XY triangular-lattice fragment of five spins with a staggered mode

With Pauli matrices X, Y, Z, and no cut-off on the quanta, whose energy is the unit,
H = h + a†a + gV(a + a†), g = 0.2,
h = X₁X₂ + Y₁Y₂ + X₂X₃ + Y₂Y₃ + X₂X₄ + Y₂Y₄ + X₂X₅ + Y₂Y₅ + X₃X₄ + Y₃Y₄ + X₄X₅ + Y₄Y₅,
V = X₁ − X₂ + X₃ + X₄ + X₅.
Enclose the lowest energy E.

Bounds are rounded outwards (lower ones down, upper ones up). Gaps come from the printed numbers.

h has the lowest level −5.621. With |A|² = A†A, dropping |a + gV|² leaves h − 0.04V² ≥ −5.910, where
V² = 5 − 2(X₁X₂ − X₁X₃ − X₁X₄ − X₁X₅ + X₂X₃ + X₂X₄ + X₂X₅ − X₃X₄ − X₃X₅ − X₄X₅).
The bound ignores the commutators
C = [h, V] = 2i(Y₁Z₂ − Z₁Y₂ − Y₂Z₃ + Z₂Y₃ − Y₂Z₄ + Z₂Y₄ − Y₂Z₅ + Z₂Y₅ − Y₃Z₄ − Z₃Y₄ − Y₄Z₅ − Z₄Y₅),
D = [V, C] = −8(Y₁Y₂ + Z₁Z₂ + Y₂Y₃ + Z₂Z₃ + Y₂Y₄ + Z₂Z₄ + Y₂Y₅ + Z₂Z₅ + Y₃Y₄ − Z₃Z₄ + Y₄Y₅ − Z₄Z₅),
C†C = 48 − 8(X₁X₂ − Y₁Y₃ − Z₁Z₃ − Y₁Y₄ − Z₁Z₄ − Y₁Y₅ − Z₁Z₅ + X₂X₃ − Y₂Y₃ + Z₂Z₃ + X₂X₄ + X₂X₅ − Y₂Y₅ + Z₂Z₅ − X₃X₄ − Y₃Y₄ − Z₃Z₄ − X₄X₅ − Y₄Y₅ − Z₄Z₅) + 16(Y₂Y₄ − Z₂Z₄ + Y₃Y₅ + Z₃Z₅) − 8(Y₁Z₂Y₃Z₄ + Y₁Z₂Z₃Y₄ − Z₁Y₂Y₃Z₄ − Z₁Y₂Z₃Y₄ + Y₁Z₂Y₄Z₅ + Y₁Z₂Z₄Y₅ − Z₁Y₂Y₄Z₅ − Z₁Y₂Z₄Y₅ − Y₂Y₃Z₄Z₅ − Y₂Z₃Z₄Y₅ + Z₂Y₃Y₄Z₅ + Z₂Z₃Y₄Y₅) + 16(Y₂Z₃Y₄Z₅ − Z₂Y₃Z₄Y₅).

Eigenstates have ⟨[H, Va]⟩ = ⟨(C − V)a − gV²⟩ = 0. Adding cg times this and its adjoint turns the square into |a + g(1 − c)V − gcC|², and leaves h − g²[(1 + c²)V² − c(1 − c)D + c²C†C]. Its lowest level, a lower bound on E for any c, is at least −5.874 at c = 0.05, −5.852 at 0.1, −5.844 at 0.15, −5.850 at 0.2 and −5.869 at 0.25 (near the best of eleven values tried, 20 ms in all). For c = 0.15 the operator is
h − 0.0409V² + 0.0051D − 0.0009C†C = −0.2477 + 1.089(X₁X₂ + X₂X₃ + X₂X₄ + X₂X₅) + 0.9592Y₁Y₂ − 0.0408Z₁Z₂ − 0.0818(X₁X₃ + X₁X₄ + X₁X₅ + X₃X₅) − 0.0072(Y₁Y₃ + Z₁Z₃ + Y₁Y₄ + Z₁Z₄ + Y₁Y₅ + Z₁Z₅) + 0.952(Y₂Y₃ + Y₂Y₅ + Y₃Y₄ + Y₄Y₅) − 0.0336(Z₂Z₃ + Z₂Z₅ − Z₃Z₄ − Z₄Z₅) + 0.9448Y₂Y₄ − 0.0264Z₂Z₄ + 0.911(X₃X₄ + X₄X₅) − 0.0144(Y₃Y₅ + Z₃Z₅) + 0.0072(Y₁Z₂Y₃Z₄ + Y₁Z₂Z₃Y₄ − Z₁Y₂Y₃Z₄ − Z₁Y₂Z₃Y₄ + Y₁Z₂Y₄Z₅ + Y₁Z₂Z₄Y₅ − Z₁Y₂Y₄Z₅ − Z₁Y₂Z₄Y₅ − Y₂Y₃Z₄Z₅ − Y₂Z₃Z₄Y₅ + Z₂Y₃Y₄Z₅ + Z₂Z₃Y₄Y₅) − 0.0144(Y₂Z₃Y₄Z₅ − Z₂Y₃Z₄Y₅).

The adiabatic bound works with the coordinate q = (a + a†)/2 instead. The zero-point energy of an oscillator of frequency κ gives a†a ≥ (1 − κ²)q² − (1 − κ)/2, and what is left can be minimized at each q. The lowest level of h + 0.4qV is concave in q, so it lies above its chords, and its slope is at most 2 in size. At q = 0, ±0.2, …, ±1.2 it is at least −5.622, −5.775, −5.942, −6.12, −6.308, −6.503, −6.703. With κ = 0.55 the worst piece is −5.556 − 0.94q + 0.6975q² − 0.225, at q ≈ 0.674, so E ≥ −6.098. A finer and wider grid gives −6.097 at κ = 0.55, and a coherent state at q = 0.45 gives E ≤ −5.782.

Ritz gives −5.777 with 1 quantum, −5.8066 with 2 and −5.811067 with 4. From below, E ≥ x if every 32×32 pivot Fₙ = h + n − x − (n + 1)g²VFₙ₊₁⁻¹V is positive, where a completed square shows Fₙ ≥ n/2 for large n. With that and Ritz at 16 quanta, E is in [−5.8111001, −5.8111000] (50 ms). Relative to the shift from h's level (≈ 0.190) the gaps are 52% (square), 17% (commutator) and 150% (adiabatic).

uncertified means | h | V² | D | C†C
lowest level at c = 0 | −5.61 | 7.40 | 21.55 | 38.65
at c = 0.15 | −5.61 | 7.47 | 20.62 | 38.67
Ritz state, with ⟨a†a⟩ ≈ 0.19 | −5.58 | 7.46 | 19.69 | 39.58

As g varies, with the lower bounds on the left:
g | square | commutator (c) | adiabatic (κ) | E | coherent state
0.05 | −5.639 | −5.635 (0.15) | −5.718 (0.9) | [−5.633, −5.632] | −5.629
0.1 | −5.692 | −5.675 (0.15) | −5.827 (0.8) | [−5.666, −5.665] | −5.655
0.15 | −5.782 | −5.743 (0.15) | −5.953 (0.65) | [−5.724, −5.723] | −5.704
0.2 | −5.910 | −5.844 (0.15) | −6.097 (0.55) | [−5.812, −5.811] | −5.782
0.3 | −6.295 | −6.158 (0.15) | −6.472 (0.35) | [−6.101, −6.100] | −6.064
0.4 | −6.977 | −6.745 (0.1) | −7.025 (0.1) | [−6.586, −6.585] | −6.556